A sum of squares for a compass model in a field on a triangle

Each site has a spin ½ with Pauli matrices X, Y, Z, and a string is a product of these. Enclose the lowest eigenvalue E₀ of
  (a) H = 3Y₁Y₂ + 3X₁X₃ + 3Z₂Z₃ − Z₁ − Z₂ − Z₃
  (b) H = 2Y₁Y₂ + 2X₁X₃ + 2Z₂Z₃ − Y₁ − Y₂ − Y₃

Bounds are rounded outwards (lower ones down, upper ones up). Unless stated otherwise, percentages come from the rounded numbers as printed.

(a) Giving each term its own lowest eigenvalue, E₀ ≥ −12. The aim is to write the energy as a constant plus squares A†A, whose means cannot be negative. In A†A, two strings with real coefficients leave a cross term only if they commute, and a relative factor i reverses that. Take
  A₁ = 6 + 5Y₁Y₂ + 5X₁X₃ − 2iX₁Y₂ − 4iX₁Z₂Y₃
    A₁†A₁ = 106 + 60Y₁Y₂ + 60X₁X₃ − 20Z₁ + 40Z₂Z₃
  A₂ = 1 + Z₂Z₃ − Z₂ − Z₃
    A₂² = 4 + 4Z₂Z₃ − 4Z₂ − 4Z₃
Let W = A₁†A₁ + 5A₂², and compare it with the energy term by term:
operator | coefficient in W | in 20H
Y₁Y₂ | 60 | 60
X₁X₃ | 60 | 60
Z₂Z₃ | 40 + 5·4 = 60 | 60
Z₁ | −20 | −20
Z₂ | 5·(−4) = −20 | −20
Z₃ | 5·(−4) = −20 | −20
1 | 106 + 5·4 = 126 | 0
So 20H = W − 126. As ⟨W⟩ ≥ 0, E₀ ≥ −63/10 = −6.3.

For an upper bound, take the state (unnormalized, with Z = 1 on ↑):
  4|↑↑↓⟩ + 4|↑↓↑⟩ − 3|↓↑↑⟩ on sites 1, 2 and 3, with ⟨Z₁⟩ = 23/41, ⟨Z₂⟩ = ⟨Z₃⟩ = 9/41, ⟨X₁X₃⟩ = ⟨Y₁Y₂⟩ = −24/41, ⟨Z₂Z₃⟩ = −23/41
This gives ⟨H⟩ = 3·(−24/41) + 3·(−24/41) + 3·(−23/41) − 23/41 − 9/41 − 9/41 = −254/41 ≤ −6.1951.

Hence −6.3 ≤ E₀ ≤ −6.1951, a gap of 1.7% of the trial energy's depth below the spectrum's mean (at 0). Numerically (uncertified) E₀ ≈ −6.1962, so the lower bound has 99% of the slack. Of the unrounded lower bound's slack in the ground state, in shares rounded to add up, the squares in turn hold 100%, 0%.

(b) Term by term, E₀ ≥ −9. Take
  A₁ = 1 + Y₁Y₂ − Y₁ − Y₂
    A₁² = 4 + 4Y₁Y₂ − 4Y₁ − 4Y₂
  A₂ = 10 + 3Y₁Y₂ + 6X₁X₃ + 6Z₂Z₃ − 3Y₃
    A₂² = 190 + 60Y₁Y₂ + 120X₁X₃ + 120Z₂Z₃ − 60Y₃ − 18Y₁Y₂Y₃
Let W = 15A₁² + A₂²:
operator | in W | in 60H
Y₁Y₂ | 15·4 + 60 = 120 | 120
X₁X₃ | 120 | 120
Z₂Z₃ | 120 | 120
Y₁ | 15·(−4) = −60 | −60
Y₂ | 15·(−4) = −60 | −60
Y₃ | −60 | −60
Y₁Y₂Y₃ | −18 | 0
1 | 15·4 + 190 = 250 | 0
So 60H = W − 250 + 18Y₁Y₂Y₃. As ⟨W⟩ ≥ 0 and no string's mean exceeds 1 in size, E₀ ≥ (−250 − 18)/60 = −67/15 ≥ −4.4667.

For an upper bound, take the state:
  −2i|↑↑↑⟩ + 4|↑↑↓⟩ − |↑↓↑⟩ + i|↑↓↓⟩ − |↓↑↑⟩ + i|↓↑↓⟩ − 4i|↓↓↑⟩ + 2|↓↓↓⟩ on sites 1, 2 and 3, with ⟨Y₁⟩ = ⟨Y₂⟩ = 2/11, ⟨Y₃⟩ = 7/11, ⟨X₁X₃⟩ = ⟨Z₂Z₃⟩ = −6/11, ⟨Y₁Y₂⟩ = −7/11
This gives ⟨H⟩ = 2·(−7/11) + 2·(−6/11) + 2·(−6/11) − 2/11 − 2/11 − 7/11 = −49/11 ≤ −4.4545.

Hence −4.4667 ≤ E₀ ≤ −4.4545, a gap of 0.27% of the trial energy's depth below the spectrum's mean (at 0). Numerically E₀ ≈ −4.4641, so the upper bound has 79% of the slack. The squares hold 0%, 100%, and the leftover terms 0%.